Magnetization steps of spins 1/2 on a polyhedron of 16 triangles and 6 quadrilaterals

All 16 sites have spin s = 1/2. H = Σ J Sᵢ·Sⱼ over 36 bonds:
J = 1 on the path 1–2–…–16, 1–4, 1–6, 2–7, 2–9, 2–12, 3–12, 3–13, 4–13, 4–14, 5–14, 5–15, 6–8, 6–15, 7–9, 8–10, 8–15, 9–12, 10–16, 11–13, 11–16, 14–16
Bound the lowest energy E(S) of each total spin. With M the total Sᶻ, which M are provably the ground state's in H − hM?

Bounds on E(S) are rounded outwards (lower ones down, upper ones up), and the largest ε is rounded up. Gaps come from the printed bounds.

The polarized state has E(8) = 36×0.25 = 9. A magnon Σ uᵢS⁻ᵢ lowers this by ε if εuᵢ = Σⱼ J sⱼ(uᵢ − uⱼ). Here Σⱼ J sⱼ is 1.5 on {1}, 2.5 on {2,4,6,8,9,12,13,14,15} and 2 on {3,5,7,10,11,16}, which leads to ε(ε − 3/2)(ε − 7/2)³(ε³ − 7ε² + (29/2)ε − 8)(ε⁴ − (17/2)ε³ + (103/4)ε² − (259/8)ε + 219/16)² = 0. The largest ε is the top root of ε³ − 7ε² + (29/2)ε − 8, just under 3.5514. Magnons are bosons whose hard cores and SᶻSᶻ repulsion (J > 0) only raise the energy, so E(8 − k) ≥ 9 − 3.5514k, and ε is the saturation field.

For S = 2, split H − (9/19)M into solvable pieces and their symmetry images, whose minima add up to a lower bound. S(A) sums the spins on the sites A, and a ⊗ b → c gives the sizes of two spins and of their sum. M′ is a piece's own M:
  (9/19) S₈·S₁₅ − (9/19)M′ is least at 1/2 ⊗ 1/2 → 0: (9/19)×(−3/4) − (9/19)×0 = −27/76; likewise S₉·S₁₂ and S₁₃·S₁₄
  (13/19) S₁·S(2,4,6) is least at 1/2 ⊗ 3/2 → 1: (13/19)×(−5/4) = −65/76
  (2/19) S₂·S(3,7) − (3/19)M′ is least at 1/2 ⊗ 1 → 1/2: (2/19)×(−1) − (3/19)×(1/2) = −7/38; likewise S₄·S(3,5) and S₆·S(5,7)
  (5/38) S₈·S(7,10,15) is least at 1/2 ⊗ 3/2 → 1: (5/38)×(−5/4) = −25/152 [6 images]
  (7/19) S(2,3,12)² is least at spin 1/2: (7/19)×(3/4) = 21/76; likewise S(2,7,9)², S(3,4,13)², S(4,5,14)², S(5,6,15)² and S(6,7,8)²
  (5/38) S(2,9,12)² is least at spin 1/2: (5/38)×(3/4) = 15/152; likewise S(4,13,14)² and S(6,8,15)²
  (5/76) S(3,12,13)² is least at spin 1/2: (5/76)×(3/4) = 15/304; likewise S(5,14,15)² and S(7,8,9)²
  (33/76) S(8,9,10)² is least at spin 1/2: (33/76)×(3/4) = 99/304; likewise S(11,12,13)² and S(14,15,16)²
  (1/2) S(10,11,16)² − (9/19)M′ is least at spin 1/2: (1/2)×(3/4) − (9/19)×(1/2) = 21/152
  (3/19) S(1,3)·S(2,4) − (3/19)M′ is least at 1 ⊗ 1 → 0: (3/19)×(−2) − (3/19)×0 = −6/19; likewise S(1,5)·S(4,6) and S(1,7)·S(2,6)
Bonds in several pieces get their full J: 13/19 + 2×3/19 = 1 on 1–2; 14/19 + 3/19 + 2/19 = 1 on 2–3; 14/19 + 5/19 = 1 on 2–9; 14/19 + 2×5/38 = 1 on 3–12; 33/38 + 5/38 = 1 on 8–9, 8–10; 9/19 + 5/19 + 2×5/38 = 1 on 8–15 (and bonds equivalent by symmetry). The pieces' fields total 3×3/19 = 9/19 on 1…7; 9/19 on 8…16. Subtract the squares' s(s+1) terms, 1575/152. The sum is −3×27/76 − 65/76 − 3×7/38 − 6×25/152 + 6×21/76 + 3×15/152 + 3×15/304 + 3×99/304 + 21/152 − 3×6/19 − 1575/152 = −439/38, so at M = S, E(S) ≥ −439/38 + (9/19)S.

A moment bound minimizes ⟨H⟩ requiring only ⟨O†O⟩ ≥ 0 for spin polynomials O of a given degree, and that S² acts as S(S+1) in the moments used. From degree 2 it also uses two facts about a sector's lowest state: ⟨[H, Sᵢ·Sⱼ×Sₖ]⟩ = 0, and ⟨[O, [H, O]]⟩ ≥ 0 for O = Σ c Sᵢ·Sⱼ. At S = 2 the sizes are 26 (<0.1 s) and 978 (4 s) moments. Certified bounds on E(S), with the pieces retuned for each S:
S | multiplets | magnons ≥ | pieces ≥ | degree 1 ≥ | degree 2 ≥ | trial ≤
7 | 15 | 5.448 | 5.108 | −2.758 | 5.218 | 5.449
6 | 104 | 1.897 | 1.216 | −5.813 | 1.646 | 2.061
5 | 440 | −1.655 | −2.676 | −8.431 | −1.475 | −0.966
4 | 1260 | −5.206 | −6.345 | −10.612 | −4.046 | −3.537
3 | 2548 | −8.757 | −9.388 | −12.356 | −6.081 | −5.536
2 | 3640 | −12.309 | −10.606 | −13.663 | −7.573 | −7.027
1 | 3432 | −15.860 | −10.750 | −14.468 | −8.491 | −8.086
0 | 1430 | −19.412 | −10.750 | −14.650 | −8.814 | −8.296

Relative to the spectrum's width, about 9 + 8.296 = 17.296, the worst gaps to the trial energies are 64% for magnons (at S = 0), 22% for pieces (at S = 3), 47% for degree 1 (at S = 7) and 3.2% for degree 2 (at S = 2).

M = S is lowest wherever its trial energy − hS is below the lower bound − hS′ of every other spin S′. That proves no step below saturation.